Three proposed lower bounds for masses 3, 1 and 1 and charges −1, −1 and 2

In the 3D continuum (ħ = 1), three particles with masses 3, 1 and 1 and charges −1, −1 and 2 have
H = p₁²/6 + p₂²/2 + p₃²/2 + 1/r₁₂ − 2/r₁₃ − 2/r₂₃.
E is the bottom of the spectrum at zero total momentum, with no exchange symmetry imposed.
Test these claims.
(a) With reduced masses the bare state is exp(−3r₁₃/2 − r₂₃), where ⟨r₁₂⟩ = 1.852. Bazley's projection gives E ≥ −5/2 + min(1/1.852, 3/4).
(b) Particle 1 has at least −3/2, and screens particle 2's attraction from 2 to 1, so E ≥ −3/2 − (1/2)·1²/2.
(c) With reduced masses 3/4 and 1/2, the cross term p₁·p₂ vanishes for s orbitals and the repulsion is positive, so E ≥ −3/2 − 1.

Final and intermediate bounds are rounded outwards (lower ones down, upper ones up) unless marked otherwise, with their coefficients rounded in the safe direction and the masses around a fixed centre up. The gap comes from the printed bounds.

1. A trial state. Any state's mean energy bounds E from above. Put r₁₂ = x + y, r₁₃ = x + z, r₂₃ = y + z, with volume r₁₂r₁₃r₂₃ dx dy dz. For the weight exp(−αx − βy − γz), let Π = αβγ. In units of 1/Π³, the overlap (the integral of 1) is 2(α + β + γ)(αβ + αγ + βγ) − 4Π, and the integral of 1/r₁₂ is 2α²β² + (α + β + γ)Π. By parts, ψ = e^(−F) has ⟨p²⟩ = ⟨∇²F⟩/2. Take ψ = exp(−r₁₂/2 − 7r₁₃/2 − 3r₂₃/2).
ψ² has (α, β, γ) = (8, 4, 10), Π = 320 and overlap 2·22·152 − 4·320 = 5408. 1/r₁₂ gives 2·32² + 7040 = 9088, 1/r₁₃ gives 2·80² + 7040 = 19840 and 1/r₂₃ gives 2·40² + 7040 = 10240.
Then p₁² gives (1/2)·9088 + (7/2)·19840 = 73984, p₂² gives (1/2)·9088 + (3/2)·10240 = 19904 and p₃² gives (7/2)·19840 + (3/2)·10240 = 84800. The kinetic energy is (1/6)·73984 + (1/2)·19904 + (1/2)·84800 = 194048/3 and the net attraction is −9088 + 2·19840 + 2·10240 = 51072.
Multiplying the exponents by λ gives ⟨H⟩ ≤ 11.961λ² − 9.4437λ. At λ ≈ 0.3948, E ≤ −9.4437²/(4·11.961) ≤ −1.864.

2. A bound that holds. Since p₃² = (p₁ + p₂)² = 0.24p₁² − 6p₂²/19 + (25/19)(0.76p₁ + p₂)², the kinetic energy is at least that of masses 1.75 and 1.47 around a fixed centre. Without 1/r₁₂ the ground state is exp(−7r₁₃/2 − 2.94r₂₃), at −7/2 − 2.94 = −6.44, and the next level is 2.205 higher. The bare ground state has ⟨r₁₂⟩ = 3/7 + 3/5.88 − (3·(7/2)² + 7·(7/2)·2.94 + 3·2.94²)/(2·6.44³) ≤ 0.6866, so by Cauchy–Schwarz 1/r₁₂ is at least 1/0.6866 times its projector. That lifts this one state and leaves the next level where it is.
E ≥ −6.44 + min(1/0.6866, 2.205) ≥ −4.984.

3. The claims.
(a) comes to about −1.960, which the bounds here don't decide. The argument fails. That state isn't an eigenfunction without repulsion. The term p₁·p₂ takes both signs, and a correlated state can make it negative.
(b) comes to −1.75, and is false: the trial state lies at least 0.114 below it. By Newton's theorem 1/r₂₃ is the most that a spherical cloud can repel, so this is an upper bound.
(c) comes to −2.5, which the bounds here don't decide. The argument fails. The term p₁·p₂ takes both signs, and a correlated state can make it negative.

Result: −4.984 ≤ E ≤ −1.864. The gap is 167% of the trial state's total binding, 1.864.